Ground-state bootstrap of coupled anharmonic modes

On the whole of ℝ², with ħ = 1, H = ½(p_x² + p_y²) + V and
  V = x⁴ − y² + 0.5y⁴ − 0.5xy − 0.1xy² + 0.1xy³.
Bound the ground energy E₀ on both sides.

Bounds, including derived ones, are rounded outwards (lower ones down, upper ones up). Widths, growth factors and percentages come from the printed numbers, and keep two significant digits.

The partial derivatives of V are
  V_x = 4x³ + 0.1y³ − 0.1y² − 0.5y
  V_y = 0.3xy² + 2y³ − 0.2xy − 0.5x − 2y
Stationarity, ⟨[H, O]⟩ = 0, gives
  O = xp_x: ⟨p_x²⟩ = 4⟨x⁴⟩ + 0.1⟨xy³⟩ − 0.1⟨xy²⟩ − 0.5⟨xy⟩
  O = yp_y: ⟨p_y²⟩ = 0.3⟨xy³⟩ + 2⟨y⁴⟩ − 0.2⟨xy²⟩ − 0.5⟨xy⟩ − 2⟨y²⟩
  O = p_x: 4⟨x³⟩ + 0.1⟨y³⟩ − 0.1⟨y²⟩ − 0.5⟨y⟩ = 0
  O = p_y: 0.3⟨xy²⟩ + 2⟨y³⟩ − 0.2⟨xy⟩ − 0.5⟨x⟩ − 2⟨y⟩ = 0
So E₀ = ⟨ε⟩, with ε = 3x⁴ + 0.3xy³ + 1.5y⁴ − 0.25xy² − xy − 2y².

Every state has ⟨O†O⟩ ≥ 0, and the ground state also has ⟨O†[H, O]⟩ ≥ 0, as O cannot lower its energy. For O = ∂_x + W, with a polynomial W, these are ⟨P⟩ ≥ 0 and ⟨N⟩ ≥ 0, where
  P = xV_x + W² − W_x, N = ½V_xx − 2WV_x + 0.5|∇W|², and likewise in the other variables.

From below:
  O = ∂_x + 1.3x − 0.2y + 0.1x² − 0.1y²: P₁ = 4.01x⁴ − 0.02x²y² + 0.1xy³ + 0.01y⁴ + 0.26x³ − 0.04x²y − 0.36xy² + 0.04y³ + 1.69x² − 1.02xy + 0.04y² − 0.2x − 1.3
  O = ∂_y − 0.2x + 0.5y + 0.1x²: P₂ = 0.01x⁴ + 0.3xy³ + 2y⁴ − 0.04x³ + 0.1x²y − 0.2xy² + 0.04x² − 0.7xy − 1.75y² − 0.5
  ε − 0.5P₁ − 0.5P₂ = 0.99x⁴ + 0.01x²y² + 0.1xy³ + 0.495y⁴ − 0.11x³ − 0.03x²y + 0.03xy² − 0.02y³ − 0.865x² − 0.14xy − 1.145y² + 0.1x + 0.9
This equals −0.06 + vᵀGv, where the positive pivots of G's Gaussian elimination show that it is a sum of squares:
  v = (y², xy, x², y, x, 1), G = [0.495, 0.05, −0.02, −0.01, −0.002, −0.58; 0.05, 0.05, 0, 0.017, −0.02, −0.065; −0.02, 0, 0.99, 0.005, −0.055, −0.46; −0.01, 0.017, 0.005, 0.015, −0.005, 0; −0.002, −0.02, −0.055, −0.005, 0.055, 0.05; −0.58, −0.065, −0.46, 0, 0.05, 0.96], pivots ≈ 0.50, 0.045, 0.99, 0.0076, 0.042, 0.026
Hence E₀ ≥ −0.06.

From above:
  O = ∂_x + 2.6x − 0.1y: N₃ = −20.8x⁴ + 0.8x³y − 0.52xy³ + 0.02y⁴ + 0.52xy² − 0.02y³ + 6x² + 2.6xy − 0.1y² + 3.385
  O = ∂_y − 0.1x + 2.2y: N₄ = 0.06x²y² − 0.92xy³ − 8.8y⁴ − 0.04x²y + 0.88xy² − 0.1x² + 2.1xy + 11.8y² − 0.1x + 1.425
  −ε − 0.196N₃ − 0.174N₄ − 0.004V_x − 0.004V_y = 1.0768x⁴ − 0.1568x³y − 0.01044x²y² − 0.038xy³ + 0.02728y⁴ − 0.016x³ + 0.00696x²y − 0.00624xy² − 0.00448y³ − 1.1586x² + 0.1258xy − 0.0332y² + 0.0194x + 0.01y − 0.91141
This equals −1.27 + vᵀGv:
  v = (y², xy, x², y, x, 1), G = [0.02728, −0.019, −0.0173, −0.00224, −0.00535, −0.0177; −0.019, 0.02416, −0.0784, 0.00223, 0.00647, 0.0626; −0.0173, −0.0784, 1.0768, −0.00299, −0.008, −0.582; −0.00224, 0.00223, −0.00299, 0.0022, 0.0003, 0.005; −0.00535, 0.00647, −0.008, 0.0003, 0.0054, 0.0097; −0.0177, 0.0626, −0.582, 0.005, 0.0097, 0.35859], pivots ≈ 0.027, 0.011, 0.32, 0.0020, 0.0032, 0.016
Hence E₀ ≤ 1.27.

Give weight 1 to x and y and weight 2 to each momentum. Both conditions, for all O up to a total weight, and stationarity, for products of two such O, form a semidefinite program in the moments. Its least and greatest ⟨H⟩ bound E₀, and its duals are checked exactly. The width between the bounds is relative to the zero-point energy, E₀ − min V ≈ 1.42.

constraints | free moments | lower | upper | width | seconds
⟨V⟩ with position moments only | 14 | −0.6922 | none | — | 0.01
weight 2, without ⟨O†[H, O]⟩ ≥ 0 | 11 | 0.04 | none | — | 0.03
weight 2 (8 operators) | 17 | 0.04 | 1.23 | 0.84 | 0.04
weight 3 (16 operators) | 35 | 0.708 | 0.89 | 0.13 | 0.1
weight 4 (30 operators) | 52 | 0.72628 | 0.745 | 0.013 | 0.5
weight 5 (50 operators) | 85 | 0.7264376 | 0.72657 | 9.3×10⁻⁵ | 3
weight 6 (80 operators) | 115 | 0.72643907 | 0.7264402 | 8.0×10⁻⁷ | 14
weight 7 (120 operators) | 167 | 0.72643910 | 0.72643912 | 1.4×10⁻⁸ | 65

Trial states give E₀ ≤ 0.7363 (Hartree product) and E₀ ≤ 0.72643911 (44 oscillator states a variable). The bootstrap's upper bound passes the first at weight 5.

With constraints left out at weight 5, each bound's distance from the opposite end of the best interval, [0.72643910, 0.72643911], grows by the factor in brackets:

restriction | lower | upper
momenta appear in no product | 0.701 (×17000) | 1.03 (×2300)
no product of two momenta | 0.72618 (×170) | 0.744 (×130)
⟨O†O⟩ only to weight 4 | 0.726423 (×11) | 0.7306 (×32)
no O of weight 5 acts on x | 0.726417 (×15) | 0.72733 (×6.8)
no O of weight 5 acts on y | 0.72629 (×99) | 0.745 (×140)

The same constraints bound other means. The further columns are uncertified.

mean of | certified at weight 5 | a loose optimum at weight 2, without ⟨O†[H, O]⟩ ≥ 0 | Hartree product state
x | [0.02217, 0.02222] | 0.022 | 0.022
y | [0.01815, 0.01850] | 0.0087 | 0.012
x² | [0.29168, 0.29169] | 0.42 | 0.29
y² | [0.61124, 0.61130] | 1.13 | 0.60
xy | [0.05103, 0.05106] | 0.19 | 0.00026
x⁴ | [0.22865, 0.22867] | 0.18 | 0.22
p_x² | [0.89345, 0.89347] | 0.64 | 0.89

The covariance of x and y is in [0.05061, 0.05066], so they are correlated. The variance of y is at least 0.61, so the dipole sum rule makes its polarizability at least 4 × 0.61² ≥ 1.488. A Gaussian with variances 0.28 and 0.5, centred at (0.02, 0.01), gives E₀ ≤ 0.8063, above the best upper bound by 5.6% of the zero-point energy.